Two-sided bounds on the π ionization energies of barbituric acid

Barbituric acid, C₄H₄N₂O₃, has the SMILES O=C1CC(=O)NC(=O)N1, whose order numbers its heavy atoms. Its heavy atoms are held planar, with these (x, y, z) in Å and their images under x → −x and y → −y: O1 (0, −2.39, −1.10), C2 (0, −1.30, −0.57), C3 (0, 0, −1.35), N6 (0, 1.17, 0.82), C7 (0, 0, 1.57), O8 (0, 0, 2.78), H on C3 (0.87, 0, −2.01). The other hydrogens lie on the outer bisectors, with N–H = 1.01 Å. π means odd in x. Ĥ is the Coulomb Hamiltonian of 8 of its 12 valence π electrons (58 electrons in all are frozen) in 8 orbitals: π₃² π₄² π₅² π₆² of Hartree–Fock (RHF) in cc-pVDZ, and the 4 virtual π combinations closest to the STO-3G space. Its rounded integrals define a finite-basis problem, not the continuum one. Energies are in eV, with totals counted from E(RHF) = −487.399 Eh. The Fock levels are π₃ −16.43, π₄ −14.44 (19% each on O1 and O5), π₅ −12.35 (32% each on N6 and N9), π₆ −12.17 (38% on O8), π₇ 4.75 (24% on C7), π₈ 6.23 (31% each on C2 and C4), π₉ 8.39 (38% on C7) and π₁₀ 16.59. Percentages are uncertified weights of orbitals on atoms and, below, of vectors in excitations i → a of the RHF determinant (only the largest are listed).

ψ is the lowest of 900 ¹A₁ states (in C₂v). Bound the vertical ionization energies I₁ ≤ I₂ ≤ …, counted within each symmetry, to ²B₁ and ²A₂ states of C₄H₄N₂O₃⁺ in the same orbitals, with trial spaces of up to n + 1 holes and n particles (1h, 2h1p, …) and sharp floors under higher levels. Bounds are rounded outwards. Widths are taken from the printed bounds; other table entries, intermediate steps and diagnostics use unrounded values.

As exceptions, the intervals for I + ε and comparisons between bounds come from the printed numbers. In the tables, the Ritz value θ₁ is an upper bound, and so is rounded up.

A converged Temple bound fixes ψ's energy at −1.2644. Counted from there, Ritz values θ_j are upper bounds on I_j. Let W be the Gram matrix of their residuals, with W₁₁ = σ₁². Let β_m be level m + 1, rounded down after an untimed diagonalization and proved by a Cholesky factorization, so that I_(m+1) ≥ β_m. If θ_m < β_m, the eigenvalues of the m×m matrix θ_j δ_jk − W_jk/√((β_m − θ_j)(β_m − θ_k)) are lower bounds on I₁ to I_m (Lehmann; Temple for m = 1).

²B₁ has 1182 states, beginning with 87% π₆ hole, 83% π₄ hole, 22% π₆² → π₇ and 18% π₅ π₆ → π₈, and β₁ = 13.53, β₂ = 18.38 and β₃ = 20.20. The bare π₆ hole has θ = 12.169 + 1.264, and 33% of its variance is from 2h1p terms; its largest part is 9.1% π₃ π₄ π₆ → π₇ π₈. At 3h2p, θ₁ = 11.479, θ₂ = 13.689, W₁₁ = 4.502, W₂₂ = 5.047 and |W₁₂| = 0.2364. Temple gives I₁ ≥ 11.479 − 4.502/(13.53 − 11.479) ≈ 9.28. For m = 2 the diagonal is 11.479 − 4.502/6.901 = 10.83 and 13.689 − 5.047/4.691 = 12.61, and the coupling 0.2364/√(6.901×4.691) = 0.0415, so I₁ ≥ 10.82 and I₂ ≥ 12.61.
space | size | ms | θ₁ | σ₁ | I₁ ≥ (m = 1) | I₁ ≥ (m = 2) | I₁ ≥ (m = 3) | I₂ without β₁
1h | 2 | 3 | 13.44 | 6.17 | −383 | 2.86 | – | [5.72, 15.71]
2h1p | 34 | 3 | 12.52 | 5.43 | −16.43 | 6.63 | −142 | [8.50, 14.67]
3h2p | 206 | 4 | 11.48 | 2.12 | 9.28 | 10.82 | 5.48 | [12.61, 13.69]
4h3p | 591 | 18 | 11.39 | 1.17 | 10.74 | 11.18 | 11.22 | [13.37, 13.57]
5h4p | 973 | 92 | 11.358 | 0.319 | 11.310 | 11.343 | 11.345 | [13.523, 13.540]
6h5p | 1147 | 180 | 11.3560 | 0.0854 | 11.3526 | 11.3549 | 11.3551 | [13.5366, 13.5374]
At 1h, m = 2 is 37 times as tight as Temple. At 3h2p, m = 3 is 2.7 times looser than Temple.

²A₂ has 1170 states, beginning with 88% π₅ hole, 75% π₃ hole, 16% π₅² → π₈ and 34% π₅ π₆ → π₇, and β₁ = 15.08, β₂ = 18.60 and β₃ = 20.00. The bare π₅ hole has θ = 12.349 + 1.264, and 34% of its variance is from 2h1p terms; its largest part is 8.7% π₃ π₅ → π₈. At 3h2p, Temple gives I₁ ≥ 11.582 − 2.148²/(15.08 − 11.582) ≈ 10.26.
space | size | ms | θ₁ | σ₁ | I₁ ≥ (m = 1) | I₁ ≥ (m = 2) | I₁ ≥ (m = 3) | I₂ without β₁
1h | 2 | 2 | 13.62 | 6.41 | −14.43 | −22.13 | – | [5.48, 17.70]
2h1p | 34 | 2 | 12.69 | 5.55 | −0.18 | 2.74 | – | [8.05, 16.33]
3h2p | 206 | 3 | 11.59 | 2.15 | 10.26 | 10.92 | −1.07 | [13.34, 15.30]
4h3p | 585 | 18 | 11.50 | 1.35 | 10.99 | 11.23 | 11.27 | [14.78, 15.13]
5h4p | 967 | 71 | 11.462 | 0.309 | 11.435 | 11.448 | 11.450 | [15.060, 15.090]
6h5p | 1137 | 120 | 11.4605 | 0.144 | 11.4547 | 11.4575 | 11.4580 | [15.0838, 15.0872]
At 6h5p, m = 3 is 2.3 times as tight as Temple. At 3h2p, m = 3 is 9.5 times looser than Temple.

The best bounds, including those from β, compare with Koopmans' theorem (ε is the Fock level, as rounded) as follows, for the distinct tabulated levels enclosed to within 2 eV:
state | largest part | I | width/I | Koopmans' −ε | I + ε
1 ²B₁ | 87% π₆ hole | [11.3551, 11.3560] | 0.0079% | 12.17 | [−0.8149, −0.8140]
1 ²A₂ | 88% π₅ hole | [11.4580, 11.4605] | 0.022% | 12.35 | [−0.8920, −0.8895]
2 ²B₁ | 83% π₄ hole | [13.5366, 13.5374] | 0.0059% | 14.44 | [−0.9034, −0.9026]
2 ²A₂ | 75% π₃ hole | [15.0838, 15.0872] | 0.023% | 16.43 | [−1.3462, −1.3428]